Energy bounds for the spin-1 Heisenberg–Ising chain with bonds from the substitution A → AB, B → BABA

An infinite chain has spins Sₙ of length 1 (ħ = 1). A bond of type A adds 0.25 Sₙ·Sₙ₊₁ to H, and one of type B adds SᶻₙSᶻₙ₊₁. The letters are those of the infinite word that A → AB, B → BABA generates. Bound the ground-state energy per site, e.

Bounds are rounded outwards (lower ones down, upper ones up). Gaps come from the printed bounds.

The word begins ABBABABABAABBABAABBABAAB. The letter counts transform by [[1, 2], [1, 2]], with leading eigenvalue 3, so A and B have frequencies 1/2 and 1/2. Counting longer words in the substituted ones gives theirs likewise. Share each term equally among the windows of three spins that hold it. H is the sum of the windows' operators, so e is at least the mean of their lowest levels.

bonds | frequency | operator | lowest level
AA | 1/8 | 0.125 S₁·S₂ + 0.125 S₂·S₃ | −0.375
AB | 3/8 | 0.125 S₁·S₂ + 0.5 Sᶻ₂Sᶻ₃ | −0.6496
BA | 3/8 | 0.5 Sᶻ₁Sᶻ₂ + 0.125 S₂·S₃ | −0.6496
BB | 1/8 | 0.5 Sᶻ₁Sᶻ₂ + 0.5 Sᶻ₂Sᶻ₃ | −1

So e ≥ −0.6591.

On four spins equal shares give −0.6541. Shares may depend on the word, if they still add up along the chain. These optimized and rounded ones do better:

bonds | frequency | operator | lowest level
AAB | 1/8 | 0.05 S₁·S₂ + 0.1 S₂·S₃ + 0.2 Sᶻ₃Sᶻ₄ | −0.3950
ABA | 1/4 | 0.1 S₁·S₂ + 0.6 Sᶻ₂Sᶻ₃ + 0.1 S₃·S₄ | −0.8300
ABB | 1/8 | 0.1 S₁·S₂ + 0.8 Sᶻ₂Sᶻ₃ | −0.9111
BAA | 1/8 | 0.2 Sᶻ₁Sᶻ₂ + 0.1 S₂·S₃ + 0.05 S₃·S₄ | −0.3950
BAB | 1/4 | 0.2 Sᶻ₁Sᶻ₂ + 0.05 S₂·S₃ + 0.2 Sᶻ₃Sᶻ₄ | −0.4555
BBA | 1/8 | 0.8 Sᶻ₂Sᶻ₃ + 0.1 S₃·S₄ | −0.9111

So e ≥ −0.6479.

On five spins equal shares give −0.6506. These optimized and rounded ones do better:

bonds | frequency | operator | lowest level
AABA | 1/24 | 0.05 S₁·S₂ + 0.1 S₂·S₃ + 0.3 Sᶻ₃Sᶻ₄ + 0.05 S₄·S₅ | −0.5462
AABB | 1/12 | 0.05 S₁·S₂ + 0.2 S₂·S₃ + Sᶻ₃Sᶻ₄ | −1.2918
ABAA | 1/8 | 0.1 S₁·S₂ + 0.7 Sᶻ₂Sᶻ₃ + 0.15 S₃·S₄ + 0.05 S₄·S₅ | −1.0502
ABAB | 1/8 | 0.1 S₁·S₂ + 0.7 Sᶻ₂Sᶻ₃ + 0.05 S₃·S₄ | −0.8661
ABBA | 1/8 | 0.5 Sᶻ₃Sᶻ₄ + 0.05 S₄·S₅ | −0.5545
BAAB | 1/8 | 0 | 0
BABA | 5/24 | 0.05 S₂·S₃ + 0.3 Sᶻ₃Sᶻ₄ + 0.05 S₄·S₅ | −0.4150
BABB | 1/24 | 0.15 S₂·S₃ + Sᶻ₃Sᶻ₄ | −1.1694
BBAB | 1/8 | 0.5 Sᶻ₂Sᶻ₃ + 0.05 S₃·S₄ | −0.5545

So e ≥ −0.6438.

From above, cut the chain into blocks in symmetrized ground states, so that cut bonds average to zero. For example, open blocks have ground energies −0.500 for A, −1.000 for B, −1.663 for AAB, −1.609 for ABA, −2.299 for ABB and −2.278 for BAB. Optimized cuts give e ≤ −0.416 for blocks of up to 2 spins, −0.548 for 4, −0.595 for 6, −0.605 for 8 and −0.611 for 10. With up to six, the main blocks are ABBAB (42% of the spins), BABAB (25%) and ABABB (25%). After 6 substitutions A and B become blocks of 486 and 972 spins that tile the chain with the frequencies of A and B. On them, matrix-product states of bond dimension 16 have energies of at most −311.903 and −623.455, so the mean energy over the mean length gives e ≤ −0.64153.

In the optimized lower bounds below, each window may pass to the next any operator on their common spins, which can beat the shares printed above. A gap is the distance to −0.64153, as a fraction of |e| ≈ 0.64153.

spins | words | equal shares | gap | optimized | gap | time
3 | 4 | −0.6591 | 2.7% | −0.6514 | 1.5% | 0.2 s
4 | 6 | −0.6541 | 2.0% | −0.6428 | 0.20% | 0.8 s
5 | 9 | −0.6506 | 1.4% | −0.64239 | 0.13% | 9 s

Hence −0.64239 ≤ e ≤ −0.64153. The lower bound comes from the optimized windows of five spins in this table, by a separate certificate that is not printed.